Adsorbed layer on the two-sublattice honeycomb lattice, with V₁, V₂, W₁, W₂, ε_A and ε_B

The infinite two-sublattice honeycomb lattice consists of the integer points (x, y) with x − y ≡ 1 (type A) or 2 (type B) mod 3, with metric R² = x² + xy + y². Each site has an occupation n = 0 or 1, and H = Σ V nᵢnⱼ + Σ W nᵢnⱼnₖ, counting each pair once, with couplings labelled by symmetry class. A particle also costs ε_A on type A and ε_B on type B. The particles model adatoms on the fcc (A) and hcp (B) hollows of a (111) face, ignoring any lower symmetry of the substrate. W₁ acts on every image of the triangle (1,0), (0,1), (0,2) (3/2 per site). W₂ acts on every image of the triangle (1,0), (2,0), (0,1) (3/2 per site).

class | R² | example | pairs per site
1 | 1 | (1,0) to (0,1), A–B | 3/2
2 | 3 | (1,0) to (0,2), A–A | 3/2

Bound the least energy per site E₀ at each coverage θ from 0 to 1, for (V₁, V₂, W₁, W₂, ε_A, ε_B) = (8, 1, 1, 1, 7, 0), (10, 3, 1, −1, 0, 4), (20, 9, 3, −3, 0, 20), (6, 1, 2, 2, 0, 1) and (20, 2, −5, 4, 0, 2).

With spatial averages θ = ⟨n⟩, P = ⟨nᵢnⱼ⟩ and T = ⟨nᵢnⱼnₖ⟩, the energy per site is E = (3/2)V₁P₁ + (3/2)V₂P₂ + (3/2)W₁T₁ + (3/2)W₂T₂ + (1/2)ε_A θ_A + (1/2)ε_B θ_B. An inequality that holds in every state of a small cluster can be averaged over all the cluster's symmetry images. That makes it a linear constraint on these moments in any configuration, periodic or not. Below, a, b, c, … are the values on a cluster's sites, in order, and brackets give the classes of their pairs. Coexisting domains of two structures attain the chord between their points (θ, E). Kanamori's method proves a chord to be E₀ by writing E minus the chord as a sum of nonnegative terms. Overall θ = (θ_A + θ_B)/2.

For (8, 1, 1, 1, 7, 0), E = (7/2)θ_A + 12P₁ + (3/2)P₂ + (3/2)T₁ + (3/2)T₂. A search of periodic cells suggests these structures, with moments (θ_A, θ_B, P₁, P₂, T₁, T₂):
I: the empty lattice; (0, 0, 0, 0, 0, 0); θ = 0, E = 0
II: vacancies on type A and particles on type B; (0, 1, 0, 0, 0, 0); θ = 1/2, E = 0
III: vacancies only at (1,0), (0,2), with periods (3,0), (0,3) (6-site √3×√3 cell); (1/3, 1, 1/3, 0, 0, 1/3); θ = 2/3, E = 17/3
IV: vacancies only at (1,0), with periods (3,0), (0,3) (6-site √3×√3 cell); (2/3, 1, 2/3, 1/3, 1/3, 2/3); θ = 5/6, E = 37/3
V: the full lattice; (1, 1, 1, 1, 1, 1); θ = 1, E = 20

Chord I–II is exact, as E = (7/2)θ_A + 12P₁ + (3/2)P₂ + (3/2)T₁ + (3/2)T₂ ≥ 0.
On the pair a (1,0), b (0,1) [types AB; in class 1], L₁ = ⟨(1−a)(1−b)⟩ = 1 − θ_A − θ_B + P₁ ≥ 0.
On the triangle a (1,0), b (2,0), c (0,1) [types ABB; ab, ac in class 1; abc in T₂], L₂ = ⟨a(1−b)(1−c)⟩ = θ_A − 2P₁ + T₂ ≥ 0.
Chord II–III is exact, as E − (34θ − 17) = 15L₁ + (3/2)L₂ + 2(1 − θ_B) + (3/2)P₂ + (3/2)T₁ ≥ 0.
On (1,0), (−1,1), (0,2) [types AAA; all pairs in class 2], the integer N = a+b+c has ⟨N⟩ = 3θ_A and ⟨N²⟩ = 3θ_A + 6P₂, so (N−1)(N−2) ≥ 0 gives L₃ = 1 − 3θ_A + 3P₂ ≥ 0.
On (1,0), (0,1), (0,2) [types ABA; ab, bc in class 1; ac in 2; abc in T₁], ⟨a(1−b)(1−c) + c(1−a)(1−b)⟩ = 2θ_A − 2P₁ − 2P₂ + 2T₁, so L₄ = θ_A − P₁ − P₂ + T₁ ≥ 0.
Chord III–IV is exact, as E − (40θ − 21) = (33/2)L₁ + (3/2)L₂ + L₃ + (3/2)L₄ + (7/2)(1 − θ_B) ≥ 0.
On (1,0), (0,2) [types AA; in class 2], L₅ = ⟨(1−a)(1−b)⟩ = 1 − 2θ_A + P₂ ≥ 0.
Chord IV–V is exact, as E − (46θ − 26) = (33/2)L₁ + (3/2)L₂ + (3/2)L₄ + 3L₅ + (13/2)(1 − θ_B) ≥ 0.

So at chemical potential μ the ground state has θ = 1/2 for 0 < μ < 34, θ = 2/3 for 34 < μ < 40 and θ = 5/6 for 40 < μ < 46. A linear program at fixed θ also bounds E₀, starting from the range that the one-site moments leave each term alone (Fréchet's inequalities). At the θ of II, III and IV these already give E₀ ≥ 0, 17/3 and 37/3, which they attain. The L add nothing there.

For (10, 3, 1, −1, 0, 4), E = 2θ_B + 15P₁ + (9/2)P₂ + (3/2)T₁ − (3/2)T₂. The candidates are:
I: θ = 0, E = 0
VI: particles only at (1,0), with periods (3,0), (0,3) (6-site √3×√3 cell); (1/3, 0, 0, 0, 0, 0); θ = 1/6, E = 0
II: θ = 1/2, E = 2
III: θ = 2/3, E = 13/2
IV: θ = 5/6, E = 13
V: θ = 1, E = 43/2

On the sites of L₂, ⟨ab(1−c) + ac(1−b)⟩ = 2P₁ − 2T₂, so L₆ = P₁ − T₂ ≥ 0.
Chord I–VI is exact, as E = (3/2)L₆ + 2θ_B + (27/2)P₁ + (9/2)P₂ + (3/2)T₁ ≥ 0.
On the centred triangle a (1,0), b (−1,1), c (0,1), d (0,2) [types AABA; ac, bc, cd in 1; ab, ad, bd in 2], N = a+b+c+d has ⟨N⟩ = 3θ_A + θ_B and ⟨N²⟩ = 3θ_A + θ_B + 6P₁ + 6P₂, so (N−1)(N−2) ≥ 0 gives L₇ = 1 − 3θ_A − θ_B + 3P₁ + 3P₂ ≥ 0.
Chord VI–II is exact, as E − (6θ − 1) = (3/2)L₆ + L₇ + (21/2)P₁ + (3/2)P₂ + (3/2)T₁ ≥ 0.
Chord II–III is exact, as E − (27θ − 23/2) = (21/2)L₁ + (3/2)L₆ + L₇ + (3/2)P₂ + (3/2)T₁ ≥ 0.
Chord III–IV is exact, as E − (39θ − 39/2) = 15L₁ + 2L₃ + (3/2)L₄ + (3/2)L₆ + (5/2)(1 − θ_B) ≥ 0.
Chord IV–V is exact, as E − (51θ − 59/2) = 15L₁ + (3/2)L₄ + 6L₅ + (3/2)L₆ + (17/2)(1 − θ_B) ≥ 0.
So θ = 1/6 for 0 < μ < 6, θ = 1/2 for 6 < μ < 27, θ = 2/3 for 27 < μ < 39 and θ = 5/6 for 39 < μ < 51. At θ = 1/2 the linear program's bound, with Fréchet's inequalities always kept, drops from 2 to 7/4 without L₆ and 4/3 without L₇. No other single L matters there.

For (20, 9, 3, −3, 0, 20), E = 10θ_B + 30P₁ + (27/2)P₂ + (9/2)T₁ − (9/2)T₂. The candidates are:
I: θ = 0, E = 0
VI: θ = 1/6, E = 0
VII: particles only at (1,0), (0,2), with periods (3,0), (0,3) (6-site √3×√3 cell); (2/3, 0, 0, 1/3, 0, 0); θ = 1/3, E = 9/2
II: θ = 1/2, E = 10
III: θ = 2/3, E = 37/2
IV: θ = 5/6, E = 33
V: θ = 1, E = 107/2

Chord I–VI is exact, as E = (9/2)L₆ + 10θ_B + (51/2)P₁ + (27/2)P₂ + (9/2)T₁ ≥ 0.
Chord VI–VII is exact, as E − (27θ − 9/2) = L₃ + (9/2)L₆ + (7/2)L₇ + 15P₁ + (9/2)T₁ ≥ 0.
On the sites of L₄, L₈ = ⟨(1−a)(1−b)(1−c)⟩ = 1 − 2θ_A − θ_B + 2P₁ + P₂ − T₁ ≥ 0.
Chord VII–II is exact, as E − (33θ − 13/2) = (9/2)L₆ + (7/2)L₇ + 3L₈ + 9P₁ + (15/2)T₁ ≥ 0.
Chord II–III is exact, as E − (51θ − 31/2) = 9L₁ + (9/2)L₆ + (7/2)L₇ + 3L₈ + (15/2)T₁ ≥ 0.
Chord III–IV is exact, as E − (87θ − 79/2) = 30L₁ + 6L₃ + (9/2)L₄ + (9/2)L₆ + (7/2)(1 − θ_B) ≥ 0.
Chord IV–V is exact, as E − (123θ − 139/2) = 30L₁ + (9/2)L₄ + 18L₅ + (9/2)L₆ + (43/2)(1 − θ_B) ≥ 0.
So θ = 1/6 for 0 < μ < 27, θ = 1/3 for 27 < μ < 33, θ = 1/2 for 33 < μ < 51, θ = 2/3 for 51 < μ < 87 and θ = 5/6 for 87 < μ < 123. At θ = 2/3 the linear program's bound drops from 37/2 to 109/6 without L₆. No other single L matters there.

For (6, 1, 2, 2, 0, 1), E = (1/2)θ_B + 9P₁ + (3/2)P₂ + 3T₁ + 3T₂. The candidates are:
I: θ = 0, E = 0
VI: θ = 1/6, E = 0
II: θ = 1/2, E = 1/2
VIII: vacancies only where 4x − y ≡ 1, 4, 7, 14, 16 mod 21 (14-site √7×√7 cell); (3/7, 6/7, 2/7, 1/7, 0, 1/7); θ = 9/14, E = 51/14
IX: vacancies only at (1,0), (1,2), with periods (2,2), (−2,4) (8-site 2×2 cell); (3/4, 3/4, 1/2, 1/2, 1/4, 1/4); θ = 3/4, E = 57/8
IV: θ = 5/6, E = 10
V: θ = 1, E = 17

Chord I–VI is exact, as E = (1/2)θ_B + 9P₁ + (3/2)P₂ + 3T₁ + 3T₂ ≥ 0.
Chord VI–II is exact, as E − ((3/2)θ − 1/4) = (1/4)L₇ + (33/4)P₁ + (3/4)P₂ + 3T₁ + 3T₂ ≥ 0.
On the centred triangle a (1,−1), b (1,0), c (2,0), d (0,1) [types BABB; ab, bc, bd in class 1; abc, abd, bcd in T₂], L₉ = ⟨abcd + b(1−a)(1−c)(1−d)⟩ = θ_A − 3P₁ + 3T₂ ≥ 0.
Chord II–VIII is exact, as E − (22θ − 21/2) = 9L₁ + (3/2)L₈ + L₉ + (9/2)T₁ ≥ 0.
On the sites of L₇, N = a+b+c+d has ⟨N⟩ = 3θ_A + θ_B and ⟨N²⟩ = 3θ_A + θ_B + 6P₁ + 6P₂, so (N−2)(N−3) ≥ 0 gives L₁₀ = 3 − 6θ_A − 2θ_B + 3P₁ + 3P₂ ≥ 0.
Chord VIII–IX is exact, as E − ((65/2)θ − 69/4) = (51/4)L₁ + (9/4)L₂ + 3L₄ + (1/4)L₉ + (3/2)L₁₀ ≥ 0.
Chord IX–IV is exact, as E − ((69/2)θ − 75/4) = (57/4)L₁ + 3L₂ + 3L₄ + (3/4)L₅ + (5/4)L₁₀ ≥ 0.
Chord IV–V is exact, as E − (42θ − 25) = 18L₁ + 3L₂ + 3L₄ + (9/2)L₅ + (5/2)(1 − θ_B) ≥ 0.
So θ = 1/6 for 0 < μ < 3/2, θ = 1/2 for 3/2 < μ < 22, θ = 9/14 for 22 < μ < 65/2, θ = 3/4 for 65/2 < μ < 69/2 and θ = 5/6 for 69/2 < μ < 42.

For (20, 2, −5, 4, 0, 2), E = θ_B + 30P₁ + 3P₂ − (15/2)T₁ + 6T₂. The candidates are:
I: θ = 0, E = 0
VI: θ = 1/6, E = 0
II: θ = 1/2, E = 1
X: vacancies only at (0,1), with periods (3,0), (0,3) (6-site √3×√3 cell); (1, 2/3, 2/3, 1, 2/3, 1/3); θ = 5/6, E = 62/3
V: θ = 1, E = 65/2

On (1,0), (0,1), (0,2) [types ABA; ab, bc in class 1; abc in T₁], ⟨ab(1−c) + bc(1−a)⟩ = 2P₁ − 2T₁, so L₁₁ = P₁ − T₁ ≥ 0.
Chord I–VI is exact, as E = (15/2)L₁₁ + θ_B + (45/2)P₁ + 3P₂ + 6T₂ ≥ 0.
Chord VI–II is exact, as E − (3θ − 1/2) = (1/2)L₇ + (15/2)L₁₁ + 21P₁ + (3/2)P₂ + 6T₂ ≥ 0.
Chord II–X is exact, as E − (59θ − 57/2) = (51/2)L₁ + 3L₈ + 2L₉ + (9/2)L₁₁ ≥ 0.
Chord X–V is exact, as E − (71θ − 77/2) = (69/2)L₁ + 6L₂ + 3L₅ + (15/2)L₁₁ + (1 − θ_A) ≥ 0.
So θ = 1/6 for 0 < μ < 3, θ = 1/2 for 3 < μ < 59 and θ = 5/6 for 59 < μ < 71.

The searches whose results were kept took 0.08 s, with candidate clusters and inequalities already listed.